N-representability conditions beyond T1 and T2: 6 electrons in 6 orbitals of 1-azabutadiene with its C1–C2 bond stretched to 2.75 Å

1-azabutadiene (C₃H₅N, SMILES C=CC=N, with its heavy atoms numbered from the left), with its C1–C2 bond stretched from 1.33 to 2.75 Å. It lies in the xy plane. Bond lengths in Å: C1–H5 1.08. We keep 6 electrons in 6 atom-centred combinations of RHF/6-31G orbitals, and freeze the other 24. They are 1 = sp(C1→H5), 2 = s(H5), 3 = sp(C1), 4 = pz(C2), 5 = pz(C1), 6 = p(C2).

H = Σ h_pq E_pq + ½ Σ (pq|rs)(E_pq E_rs − δ_qr E_ps), where E_pq = a_p†a_q + b_p†b_q, and a and b annihilate up and down electrons. Our bounds are for this finite model, defined by these rounded integrals, with h_pq = h_qp, (pq|rs) = (qp|rs) = (rs|pq) and all others zero. All energies are in millihartree.
h11 = −2435, h22 = −1876, h33 = −2365, h44 = −1604, h55 = −2224, h66 = −1734, h12 = −423, h13 = −141, h16 = −6, h23 = −72, h26 = 9, h36 = 64, h45 = 2
(11|11) = 802, (11|22) = 497, (11|33) = 550, (11|44) = 172, (11|55) = 608, (11|66) = 204, (22|22) = 827, (22|33) = 336, (22|44) = 142, (22|55) = 375, (22|66) = 162, (33|33) = 653, (33|44) = 216, (33|55) = 539, (33|66) = 266, (44|44) = 504, (44|55) = 179, (44|66) = 498, (55|55) = 607, (55|66) = 210, (66|66) = 639
(12|12) = 14, (13|13) = 47, (15|15) = 67, (16|16) = 1, (23|23) = 9, (25|25) = 4, (35|35) = 64, (36|36) = 5, (46|46) = 29
(11|12) = 8, (11|13) = 33, (11|16) = −6, (11|26) = 2, (11|36) = 9, (11|45) = −8, (22|12) = 27, (22|13) = 24, (22|16) = −4, (22|23) = −43, (22|26) = 6, (22|36) = 2, (22|45) = −3, (33|12) = −17, (33|13) = 16, (33|16) = 2, (33|23) = 26, (33|36) = 1, (33|45) = −4, (44|12) = −2, (44|13) = −1, (44|16) = 1, (44|23) = 8, (44|26) = 1, (44|36) = 13, (44|45) = −2, (55|12) = −8, (55|13) = 16, (55|16) = −3, (55|23) = 12, (55|26) = 1, (55|36) = 5, (55|45) = −7, (66|12) = −4, (66|13) = −1, (66|16) = 1, (66|23) = 11, (66|26) = 1, (66|36) = 14, (66|45) = −2
(12|13) = 5, (12|23) = −4, (13|16) = 2, (13|23) = −6, (13|36) = 1, (14|15) = −2, (14|35) = −1, (15|25) = 4, (15|35) = 33, (15|46) = −1, (15|56) = −1, (16|36) = −1, (23|36) = −1, (25|35) = 5, (25|46) = −1, (34|35) = 1, (34|46) = 1, (35|46) = −4, (36|45) = −1

We want a narrow window on the energy E of the lowest singlet. What should we reach for if even the three-index conditions T1 and T2 aren't enough? The variational 2-RDM (two-electron reduced density matrix) lower bound, or bootstrap, is a semidefinite program. Its unknowns are the one- and two-body moments (expectation values), and it minimizes ⟨H⟩ under conditions that the true state meets. The moments that it finds, the minimizer, need not be those of any state. They can be taken real, and averaged over spin rotations and the changes of orbitals' signs that leave H unchanged. We start with the sum rules ⟨N⟩ = 6, ⟨E_pq N⟩ = 6⟨E_pq⟩ and ⟨S²⟩ = 0, and with ⟨O†O⟩ ≥ 0 for every O that removes two electrons (the P condition), adds two (Q) or moves one (G). Once we have added the three-index conditions, we set a target for the gap. At each step we try several further conditions, and keep the cheapest that meets the target, or else the cheapest that gains at least nine tenths as much as the best.

For orbital 1, say, α1 = a1†a1, β1 = b1†b1, α1′ = 1 − α1, n1 = E11, q1 = n1 − 1, S1 is its spin, and s1 projects on single occupation. A configuration lists the number of electrons in each orbital. The upper bound comes from a trial state, here the lowest singlet eigenvector, at −8249.240. Its main configurations, with their weights rounded down, are 111111 45.4%, 201111 20.3%, 021111 12.0%, 112110 4.6%, 110112 2.7%, 112200 2.4%. Numbers are computed in floating point unless they are called proved. Proved bounds are rounded outwards. Unproved energies and gains can be off by 1 in their last digit, as we round them so that they add up. Working uses the printed numbers, an expectation value given without working uses the unrounded moments, and a 0 may be a small number rounded.

P, Q and G give −8260.597, which leaves a gap of 11.357. We show a few of the moments, rounded, in units of 10⁻⁴. We mostly pick ones that differ a lot from the trial state's, or that a test below depends on.
moment | meaning | trial state | minimizer
s3 | sp(C1) singly occupied | 8011 | 7678
q4q6 | excess electrons in pz(C2) times excess electrons in p(C2) | −446 | −968
S3·S4 | spin correlation of sp(C1) and pz(C2) | −2680 | −2061
S3·S6 | spin correlation of sp(C1) and p(C2) | −5031 | −5318
S5·S6 | spin correlation of pz(C1) and p(C2) | −2737 | −2077
E63 | an electron from sp(C1) to p(C2) | −6364 | −6542
E63q4 | an electron from sp(C1) to p(C2), times excess electrons in pz(C2) | −373 | −1464
Against the trial state, the minimizer changes the terms of H that move no electrons by −7.32. Among the others, it saves most on moving an electron from sp(C1) to p(C2) (−3.65), then two electrons from sp(C1→H5) and sp(C1) to pz(C1) (−1.17).

Erdahl's T1 condition is ⟨O†O + OO†⟩ ≥ 0 for any sum O of products of three annihilators. The three-body terms cancel. T2 is like T1, but for products of a creator followed by two annihilators. The negative eigenvalues of the whole T1 matrix, over spin orbitals, add up to −5934 in those units, with most weight on products of the orbitals 346 (11%), 456 (9%), 356 (8%) and 446 (8%). Those of T2 add up to −27565, led by 5†46 (5%), 4†35 (5%), 5†36 (3%) and 6†36 (3%).

To find the numbered tests, we scan thousands of simple inequalities at the minimizer, and pick a few that it breaks, favouring short ones with a large estimated gain.

(1) This tests the amplitude for moving an electron from sp(C1) to p(C2) with the T1 operators u = a4b4a6 and v = a3a4b4, writing (u,v) for ⟨u†v + vu†⟩.
(u,u) = ⟨α4β4α6 + α4′β4′α6′⟩ = ⟨1 − α4 − β4 − α6 + α4β4 + α4α6 + β4α6⟩ = 10000 − 5574 − 5574 − 4378 + 1200 + 2784 + 1684 = 142
(v,v) = ⟨α3α4β4 + α3′α4′β4′⟩ = ⟨1 − α3 − α4 − β4 + α3α4 + α3β4 + α4β4⟩ = 10000 − 5783 − 5574 − 5574 + 2714 + 4088 + 1200 = 1071
(u,v) = ⟨−a6†a3 + a6†a3α4 + a6†a3β4⟩ = −(−3271) + (−2087) + (−1916) = −732
For O = 2u + v, (O,O) = 4(142) + 1071 + 4(−732) = −1289, which is impossible. The trial state gives 208.

(2) W = 3 S3·S6 − 5 S3·S5 vanishes unless sp(C1) has an unpaired electron. If only orbital 6 has one too, W ≥ −9/4, and if only 5 has, W ≥ −5/4. If both have, W is −½ in the quartet and −3 or 4 in the doublets. So W ≥ −3 s3.
⟨3 s3 + 3 S3·S6 − 5 S3·S5⟩ = 3(7678) + 3(−5318) − 5(1618) = −1010, which is impossible. The trial state gives 299.

T2′ extends T2 by letting each of its two squares add its own single annihilators, on any of the same orbitals, to O.
Adding all of T1, which costs 2695, leaves 2.355. Adding all of T2′ as well, which costs 30201, leaves 0.768.

Step 1. Together they give −8250.008, which leaves a gap of 0.768. We set a target of 0.03.
moment | meaning | trial state | minimizer
q5 | excess electrons in pz(C1) | −552 | −604
s4 | pz(C2) singly occupied | 9346 | 9272
s5 | pz(C1) singly occupied | 9346 | 9272
E54 | an electron from pz(C2) to pz(C1) | 3202 | 3408
E63 | an electron from sp(C1) to p(C2) | −6364 | −6373
Against the trial state, the minimizer changes the terms of H that move no electrons by +0.21. Among the others, it saves most on moving an electron from pz(C2) to pz(C1) (−0.81).

We can ask that a few orbitals have a positive reduced density matrix, with only the electron numbers and spins that the other orbitals can complete. Its higher moments are new unknowns, shared with any other condition on those orbitals. Three-positivity is ⟨O†O⟩ ≥ 0 for every O with terms of degree one and three, with the three-body moments as new unknowns.
A condition's cost is its number of Lagrange multipliers: one for an equation or inequality, and r(r + 1)/2 for each spin block with r rows, which makes 2034 for P, Q and G. Its least eigenvalue is that of its matrix at the current minimizer, in the moments' units, with a row for each distinct product of operators. Its gain is the rise in the bound when we add it and solve again. A density matrix has a row for each allowed state. Higher moments are chosen to make the least eigenvalue as large as possible, even where kept conditions share them.
To search for good orbitals for a type and size of condition, we find its least eigenvalue on up to 20 sets, and try those where it is lowest.
condition | cost | least eigenvalue | gain
density matrix of {4,5,6} | 105 | −0.43 | 0.084
density matrix of {1,3,4,6} | 860 | −0.21 | 0.206
density matrix of {1,4,5,6} | 860 | −0.18 | 0.118
density matrix of {3,4,5,6} | 860 | −0.43 | 0.347
density matrices of all triples | 2100 | −0.44 | 0.193
three-positivity on {3,4,5,6} | 5732 | −8.6 | 0.253
three-positivity on {1,3,4,5,6} | 21330 | −13 | 0.504
three-positivity on {2,3,4,5,6} | 21330 | −12 | 0.474
We keep three-positivity on {1,3,4,5,6}, and the gap falls to 0.264.

Step 2.
moment | meaning | trial state | minimizer
q5 | excess electrons in pz(C1) | −552 | −571
s4 | pz(C2) singly occupied | 9346 | 9325
s5 | pz(C1) singly occupied | 9346 | 9324
E32 | an electron from s(H5) to sp(C1) | 1207 | 1206
E54 | an electron from pz(C2) to pz(C1) | 3202 | 3240

The Brillouin conditions are ⟨[H, E_pq]⟩ = 0, which holds in any eigenstate.
condition | cost | least eigenvalue | gain
Brillouin conditions | 15 | – | 0.001
density matrix of {1,2,3} | 105 | 0 | 0.002
density matrix of {1,2,3,5} | 860 | −0.02 | 0.064
density matrix of {1,2,3,6} | 860 | −0.03 | 0.053
density matrix of {1,3,4,6} | 860 | −0.02 | 0.086
three-positivity on {1,2,3,6} | 5732 | −0.09 | 0.024
three-positivity on {1,2,3,4,6} | 21330 | −0.97 | 0.131
three-positivity on {1,2,3,5,6} | 21330 | −1.7 | 0.135
three-positivity on {2,3,4,5,6} | 21330 | 0.04 | 0.001
The last addition has cut the gain of three-positivity on {2,3,4,5,6} from 0.474 to 0.001. We keep three-positivity on {1,2,3,5,6}, and the gap falls to 0.129.

Step 3. The unit is now 10⁻⁵.
moment | meaning | trial state | minimizer
q5 | excess electrons in pz(C1) | −5524 | −5604
s4 | pz(C2) singly occupied | 93458 | 93361
s5 | pz(C1) singly occupied | 93458 | 93358
E32 | an electron from s(H5) to sp(C1) | 12072 | 12062
E54 | an electron from pz(C2) to pz(C1) | 32017 | 32242

condition | cost | least eigenvalue | gain
density matrix of {1,2,3} | 105 | 0.08 | 0.001
density matrix of {1,3,4,6} | 860 | −0.04 | 0.060
density matrix of {2,3,4,6} | 860 | −0.04 | 0.036
density matrix of {2,3,5,6} | 860 | −0.03 | 0.016
three-positivity on {1,2,3,5} | 5732 | 0.50 | 0.000
three-positivity on {1,2,3,4,5} | 21330 | −2.1 | 0.020
three-positivity on {1,2,3,4,6} | 21330 | 0.16 | 0.039
three-positivity on {1,2,4,5,6} | 21330 | 0.14 | 0.011
We keep the density matrix of {1,3,4,6}, and the gap falls to 0.069.

Step 4.
moment | meaning | trial state | minimizer
q5 | excess electrons in pz(C1) | −5524 | −5556
s4 | pz(C2) singly occupied | 93458 | 93418
s5 | pz(C1) singly occupied | 93458 | 93417
E32 | an electron from s(H5) to sp(C1) | 12072 | 12067
E54 | an electron from pz(C2) to pz(C1) | 32017 | 32152
Against the trial state, the minimizer changes the terms of H that move no electrons by −0.044. Among the others, it saves most on moving an electron from pz(C2) to pz(C1) (−0.070).

condition | cost | least eigenvalue | gain
density matrix of {1,2,3} | 105 | 0.07 | 0.000
density matrix of {1,3,4,5} | 860 | 0 | 0.027
density matrix of {2,3,5,6} | 860 | −0.01 | 0.008
density matrix of {2,4,5,6} | 860 | −0.04 | 0.020
three-positivity on {1,2,3,5} | 5732 | 0.48 | 0.000
three-positivity on {1,2,3,4,5} | 21330 | −2.2 | 0.015
three-positivity on {1,2,3,4,6} | 21330 | 0.18 | 0.004
three-positivity on {1,2,4,5,6} | 21330 | −0.04 | 0.007
We keep the density matrix of {1,3,4,5}, and the gap falls to 0.042.

We stop here, at our limit of four steps.

These four additions cost 44380, and fall short of the target. Leaving out each addition in turn would lose 0.087, 0.103, 0.068 and 0.027. With our additions but without T2′, the gap would be 0.071.

For the conditions that we kept, the Lagrange multipliers write H as a constant plus terms with nonnegative expectation values (a sum-of-squares certificate, too long to print). Rounding them and the trial state, checking in exact arithmetic and rounding the result outwards proves −8249.283 ≤ E ≤ −8249.240.
Evaluating the certificate in the trial state shows where the remaining gap is, rounded so as to add up: 0.009 in all of T2′, 0.011 in three-positivity on {1,3,4,5,6}, 0.018 in three-positivity on {1,2,3,5,6}, 0.001 in the density matrix of {1,3,4,6} and 0.003 in the density matrix of {1,3,4,5}. The other conditions have under 0.001 each.